Casimir bounds for Cu₁₀ as a Möbius ladder with 5 rungs

All 10 sites are Cu²⁺ (s = 1/2). H = Σ J Sᵢ·Sⱼ over 15 bonds (model values, cm⁻¹):
J = 100 on 1–10, 2–3, 4–5, 5–6, 7–8, 9–10
J = 40 on 5–10
J = −20 on 1–2, 1–6, 2–7, 3–4, 3–8, 4–9, 6–7, 8–9
Bound E₀, the lowest of its 1024 energies, by splitting H into solvable pieces.

Bounds are rounded outwards (lower ones down, upper ones up). Gaps, the slack and its shares come from the printed numbers.

If H is a sum of pieces, E₀ is at least the sum of their lowest eigenvalues. S(A) sums the spins on the sites A, so S(A)² = Σ s(s+1) + 2Σ Sᵢ·Sⱼ. Two such spins of sizes a and b, coupled to c (written a ⊗ b → c), have S(A)·S(B) = [c(c+1) − a(a+1) − b(b+1)]/2. Images are under the 4 symmetries generated by (1 4)(2 3)(5 10)(6 9)(7 8) and (1 6)(2 7)(3 8)(4 9)(5 10).

Minimizing each bond, E₀ ≥ −8×20×(1/2)×(1/2) − 6×100×(1/2)×(1/2 + 1) − 40×(1/2)×(1/2 + 1) = −520. That would need S₅·S(4,6,10) = −3×0.75 = −2.25, below its minimum −1.25.

A star is a site with some of its neighbours. A linear program shares the couplings among stars:
  20 S₅·S(4,6,10) ≥ −20×(1/2)×(3/2 + 1) = −25; likewise S₁₀·S(1,5,9)
  80 S₅·S(4,6) ≥ −80×(1/2)×(1 + 1) = −80; likewise S₁₀·S(1,9)
  −20 S₁·S₂ ≥ −20×(1/2)×(1/2) = −5; likewise S₃·S₄, S₆·S₇ and S₈·S₉
  −20 S₁·S₆ ≥ −20×(1/2)×(1/2) = −5; likewise S₄·S₉
  100 S₂·S₃ ≥ −100×(1/2)×(1/2 + 1) = −75; likewise S₇·S₈
  −20 S₂·S₇ ≥ −20×(1/2)×(1/2) = −5; likewise S₃·S₈
Pairs in several pieces get their full J: 80 + 20 = 100 on 1–10; 2×20 = 40 on 5–10 (and pairs equivalent by symmetry). So E₀ ≥ −2×25 − 2×80 − 4×5 − 2×5 − 2×75 − 2×5 = −400. Bicliques such as S(1,5)·S(6,10) gain nothing.

S(A)², S(B)² and S(A)·S(B) commute, so mixed pieces are solvable too, bonded or not:
  (20/3) S(5,10)·S(1,4,6,9) + 10 S(5,10)² is least at 1 ⊗ 2 → 1: (20/3)×(−3) + 10×2 = 0
  −5 S(1,4)·S(7,8) + (5/2) S(7,8)² is least at 1 ⊗ 1 → 2: −5×1 + (5/2)×2 = 0 [2 images]
  10 S₅·S(4,6,10) + (5/3) S(4,6,10)² is least at 1/2 ⊗ 3/2 → 1: 10×(−5/4) + (5/3)×(15/4) = −25/4 [2 images]
  −10 S₁·S(2,9) + (5/2) S(2,9)² is least at 1/2 ⊗ 1 → 3/2: −10×(1/2) + (5/2)×2 = 0 [4 images]
  −10 S₁·S(5,6) + (5/2) S(5,6)² is least at 1/2 ⊗ 1 → 3/2: −10×(1/2) + (5/2)×2 = 0 [4 images]
  −10 S₂·S(1,7) + (5/2) S(1,7)² is least at 1/2 ⊗ 1 → 3/2: −10×(1/2) + (5/2)×2 = 0 [4 images]
  (235/3) S₅·S(4,6) + (25/3) S(4,6)² is least at 1/2 ⊗ 1 → 1/2: (235/3)×(−1) + (25/3)×2 = −185/3 [2 images]
  95 S₂·S₃ ≥ −95×(1/2)×(1/2 + 1) = −285/4; likewise S₇·S₈
Pairs in several pieces get their full J: −2×10 = −20 on 1–2, 1–6, 2–7; 20/3 + 10/3 − 10 = 0 on 1–5; 5 − 5 = 0 on 1–7, 1–8; 50/3 + 10/3 − 2×10 = 0 on 1–9; 235/3 + 10 + 20/3 + 5 = 100 on 1–10; 95 + 5 = 100 on 2–3; 20 + 2×10 = 40 on 5–10 (and pairs equivalent by symmetry). Subtract the squares' s(s+1) terms, (400/3)×(3/4) = 100. So E₀ ≥ −2×25/4 − 2×185/3 − 2×285/4 − 100 = −1135/3.

Any state's mean energy bounds E₀ from above. A collinear state with 2, 5, 7, 10 down frustrates 1–2, 5–10, 6–7 and gives −6×25 − 6×5 + 2×5 + 10 = −160. In a coupled state Sᵢ acts as gᵢS(A) (projection theorem), with g = 1 at first. Joining A to B adds the energy K times the product S(A)·S(B), where K = Σ J gᵢgⱼ over the bonds between them:
  Align S(1,9) to 1: g = 1/2.
  Align S(4,6) to 1: g = 1/2.
  S₇ with S₈, 1/2 ⊗ 1/2 → 0: product (0 − 0.75 − 0.75)/2 = −0.75, K = 100, energy −75.
  S(1,9) with S₁₀, 1 ⊗ 1/2 → 1/2: product (0.75 − 2 − 0.75)/2 = −1, K = 2×100×(1/2) = 100, energy −100; g scales by (2 − 1)/0.75 = 4/3 and −1/3.
  S₂ with S₃, 1/2 ⊗ 1/2 → 0: product (0 − 0.75 − 0.75)/2 = −0.75, K = 100, energy −75.
  S(4,6) with S₅, 1 ⊗ 1/2 → 1/2: product (0.75 − 2 − 0.75)/2 = −1, K = 2×100×(1/2) = 100, energy −100; g scales by (2 − 1)/0.75 = 4/3 and −1/3.
  S(1,9,10) with S(4,5,6), 1/2 ⊗ 1/2 → 1: product (2 − 0.75 − 0.75)/2 = 0.25, K = −2×20×(2/3)×(2/3) + 40×(−1/3)×(−1/3) = −40/3, energy −10/3.
So E₀ ≤ −2×75 − 2×100 − 10/3 = −1060/3, with S = 1 carried by S(1,4,5,6,9,10).

method | certified E₀ | relative gap to −356.54
15 bonds | ≥ −520.00 | 46%
+ 40 stars | ≥ −400.00 | 12%
+ 5 bicliques | ≥ −400.00 | 12%
21 pieces as above | ≥ −378.34 | 6.1%
best mixed pieces found (0.4 s) | ≥ −377.51 | 5.9%
SDP, ⟨O†O⟩ ≥ 0 for O linear in the spins (15 moments, <0.1 s) | ≥ −502.12 | 41%
SDP, O quadratic (193 moments, 0.2 s) | ≥ −356.85 | 0.087%
collinear | ≤ −160.00 | 55%
coupled | ≤ −353.33 | 0.90%
diagonalization (blocks ≤ 90, <0.1 s) | −356.55 to −356.54 | 0

Uncertified ⟨Sᵢ·Sⱼ⟩, averaged over images, in the ground state (coupled state in brackets): 0.035 (0.000) on 1–2, 0.101 (0.111) on 1–6, −0.498 (−0.500) on 1–10, −0.740 (−0.750) on 2–3, 0.062 (0.000) on 2–7, −0.002 (0.028) on 5–10. The last split's slack, −356.54 + 378.34 = 21.8, divides among its pieces by how far their means in that state (from unrounded correlations) exceed their minima:
piece | mean | minimum | share with images
−10 S₂·S(1,7) + 2.5 S(1,7)² | 2.74 | 0 | 50%
−10 S₁·S(2,9) + 2.5 S(2,9)² | 0.96 | 0 | 18%
−10 S₁·S(5,6) + 2.5 S(5,6)² | 0.63 | 0 | 12%
95 S₂·S₃ | −70.28 | −71.25 | 9%
10 S₅·S(4,6,10) + (5/3) S(4,6,10)² | −5.65 | −6.25 | 6%
(20/3) S(5,10)·S(1,4,6,9) + 10 S(5,10)² | 0.68 | 0 | 3%
(235/3) S₅·S(4,6) + (25/3) S(4,6)² | −61.36 | −185/3 | 3%
−5 S(1,4)·S(7,8) + 2.5 S(7,8)² | 0.04 | 0 | <0.5%
Rounding makes the shares total 101%.

Diagonalization finds S = 1 for the ground state. It puts other total spins, led by 0, above −345.68, so at least 10.86 cm⁻¹ higher.